Order of two Bloch levels at Γ in a body-centred orthorhombic lattice with space group I2₁2₁2₁

A particle in the infinite continuum has H = −∇² + V, with

V = −0.5 C₁ − 0.3 C₂ − 0.4 C₃
C₁ = sin x cos y
C₂ = cos x sin z
C₃ = sin y cos z

The coordinates are the phases bᵢ·r of the conventional cell's reciprocal basis, so ∇² = ∂x² + 1.5∂y² + 2∂z², with energies in units of ħ²b₁²/2m. Reciprocal vectors G = (h, j, l) have integer entries with h + j + l even, and |G|² = h² + 1.5j² + 2l².

At Bloch vector k = (0, 0, 0), sector A is even under (x, y, z) → (x, −y, −z + π), and odd under (−x, −y + π, z). Sector B is even under (−x + π, y, −z), and odd under (−x, −y + π, z). Bound their lowest levels, E_A and E_B, and Δ = E_B − E_A.

Bounds are rounded outwards (lower ones down, upper ones up). Percentages and bounds on Δ come from the printed numbers.

Term by term V ≥ −(0.5×1 + 0.3×1 + 0.4×1) = −1.2, and subdividing the cell proves V ≥ v = −0.641.

Sector A has symmetrized waves of kinetic energy 2.5, 3, 3.5, …, of which ten are needed.

function | kinetic energy t | mean square
f₁ = cos x cos y | 2.5 | 1/4
f₂ = sin x sin z | 3 | 1/4
f₃ = cos y sin z | 3.5 | 1/4
f₄ = sin 2x | 4 | 1/2
f₅ = cos 2x cos y sin z | 7.5 | 1/8
f₆ = sin x cos 2y sin z | 9 | 1/8
f₇ = cos x sin 2y cos z | 9 | 1/8
f₈ = sin 2x cos 2y | 10 | 1/4
f₉ = cos x cos y cos 2z | 10.5 | 1/8
f₁₀ = sin 2y sin 2z | 14 | 1/4

C₁f₁ = (1/4) f₄ + (1/4) f₈
C₂f₁ = (1/2) f₃ + (1/2) f₅
C₃f₁ = (1/2) f₇
Vf₁ = −0.15 f₃ − 0.125 f₄ − 0.15 f₅ − 0.2 f₇ − 0.125 f₈
C₁f₃ = (1/2) f₂ + (1/2) f₆
C₂f₃ = (1/2) f₁ − (1/2) f₉
C₃f₃ = (1/4) f₁₀
Vf₃ = −0.15 f₁ − 0.25 f₂ − 0.25 f₆ + 0.15 f₉ − 0.1 f₁₀

So f₁ has energy θ = 2.5, and squared couplings (after normalization) w₃ = 0.15² = 0.0225, w₄ = 0.125²×2 = 0.03125, w₅ = 0.15²/2 = 0.01125, w₇ = 0.2²/2 = 0.02 and w₈ = 0.125² = 0.015625. Orthogonal to f₁ and f₃, H ≥ t + v ≥ 3 − 0.641 = 2.359. So E = 2.299 is a lower bound if the Schur complement of H − E on f₁ and f₃ is nonnegative. Each other function lowers that by at most the product of its couplings over t + v − E, which leaves 1/4 × [[a, b], [b, c]], with
a = 0.201 − 0.03125/1.06 − 0.01125/4.56 − 0.02/6.06 − 0.015625/7.06 ≥ 0.1635
c = 1.201 − 0.0625/0.06 − 0.03125/6.06 − 0.01125/7.56 − 0.01/11.06 ≥ 0.1517
b = −0.15
As a > 0 and ac ≥ b², E_A ≥ 2.299. From above, f₁ + u f₃ has energy (2.5 − 0.3 u + 3.5 u²)/(1 + u²), and u = 0.15 gives E_A ≤ 2.478.

Sector B starts at t = 2.5, 3, 3.5, …, of which ten are needed.

function | t | mean square
g₁ = sin x sin y | 2.5 | 1/4
g₂ = sin x cos z | 3 | 1/4
g₃ = cos y cos z | 3.5 | 1/4
g₄ = sin 2y | 6 | 1/2
g₅ = cos 2x cos y cos z | 7.5 | 1/8
g₆ = sin 2x sin y sin z | 7.5 | 1/8
g₇ = sin x cos 2y cos z | 9 | 1/8
g₈ = cos 2x sin 2y | 10 | 1/4
g₉ = sin x sin y cos 2z | 10.5 | 1/8
g₁₀ = sin 2x sin 2z | 12 | 1/4

C₁g₁ = (1/4) g₄ − (1/4) g₈
C₂g₁ = (1/2) g₆
C₃g₁ = (1/2) g₂ − (1/2) g₇
Vg₁ = −0.2 g₂ − 0.125 g₄ − 0.15 g₆ + 0.2 g₇ + 0.125 g₈
C₁g₂ = (1/2) g₃ − (1/2) g₅
C₂g₂ = (1/4) g₁₀
C₃g₂ = (1/2) g₁ + (1/2) g₉
Vg₂ = −0.2 g₁ − 0.25 g₃ + 0.25 g₅ − 0.2 g₉ − 0.075 g₁₀

Here θ = 2.5, and w₂ = 0.2² = 0.04, w₄ = 0.125²×2 = 0.03125, w₆ = 0.15²/2 = 0.01125, w₇ = 0.2²/2 = 0.02 and w₈ = 0.125² = 0.015625. Keeping g₁ and g₂, with E = 2.394 below 3.5 − 0.641:
a = 0.106 − 0.03125/2.965 − 0.01125/4.465 − 0.02/5.965 − 0.015625/6.965 ≥ 0.0873
c = 0.606 − 0.0625/0.465 − 0.03125/4.465 − 0.02/7.465 − 0.005625/8.965 ≥ 0.4612
b = −0.2
As a > 0 and ac ≥ b², E_B ≥ 2.394. From above, g₁ + u g₂ has energy (2.5 − 0.4 u + 3 u²)/(1 + u²), and u = 0.35 gives E_B ≤ 2.430.

So far −0.084 ≤ Δ ≤ 0.131, which leaves the order open. Now let P project on a sector's n functions of least kinetic energy, listed above or not. Ritz's upper bound ignores the rest. Schur's lower bound keeps the couplings to them, but lowers V to −0.641 among them. Aronszajn's lowers W = V + 0.641 ≥ 0 to WP(PWP)⁻¹PW, and also bounds the second level, which Temple's inequality needs.

sector | n | Ritz (upper) | Schur | Aronszajn | Temple | (upper − best lower)/splitting | time
A | 1 | 2.50 | 2.35 | 2.35 | no bound | 380% | 4 ms
A | 3 | 2.476 | 2.431 | 2.435 | 2.285 | 104% | 4 ms
A | 8 | 2.4489 | 2.4465 | 2.4465 | 2.4119 | 6.1% | 5 ms
A | 18 | 2.4467269 | 2.4467229 | 2.4467229 | 2.4465847 | 0.010% | 5 ms
A | 40 | 2.44672307 | 2.44672306 | 2.44672306 | 2.44672295 | 2.5×10⁻⁵% | 9 ms
B | 1 | 2.50 | 2.21 | 2.25 | 1.69 | 634% | 4 ms
B | 3 | 2.423 | 2.404 | 2.405 | 2.281 | 46% | 4 ms
B | 8 | 2.4096 | 2.4070 | 2.4071 | 2.3774 | 6.3% | 4 ms
B | 19 | 2.4072857 | 2.4072828 | 2.4072828 | 2.4072020 | 0.0074% | 8 ms
B | 44 | 2.40728294 | 2.40728293 | 2.40728293 | 2.40728287 | 2.5×10⁻⁵% | 8 ms

Hence −0.03944014 ≤ Δ ≤ −0.03944012, and B is lower. Among all the levels at this k (uncertified), E_A is band 4 and E_B is band 3.

First-order perturbation theory gives Δ = 0, missing the splitting. Second order gives 2.5 − 0.0225/1 − 0.03125/1.5 − 0.01125/5 − 0.02/6.5 − 0.015625/7.5 ≈ 2.44926 for A, which is provably too high, by about 6.4% of |Δ|. For B it gives 2.5 − 0.04/0.5 − 0.03125/3.5 − 0.01125/5 − 0.02/6.5 − 0.015625/7.5 ≈ 2.40366, which is provably too low, by about 9.2% of |Δ|.

Against E_A ≈ 2.446723, at n = 8 the Ritz value, 2.448858, is 0.002135 too high and the Schur bound, 2.446541, is 0.000182 too low. The omitted part of the state has mean kinetic energy 10.1 and mean potential −0.05 (uncertified), where the bound assumes −0.641. Giving every omitted function the least of their kinetic energies, 10, makes the Schur bound 2.446507, which multiplies its error by 1.2. Using the floor −1.2 instead makes the Schur bound 2.446339, which multiplies its error by 2.1.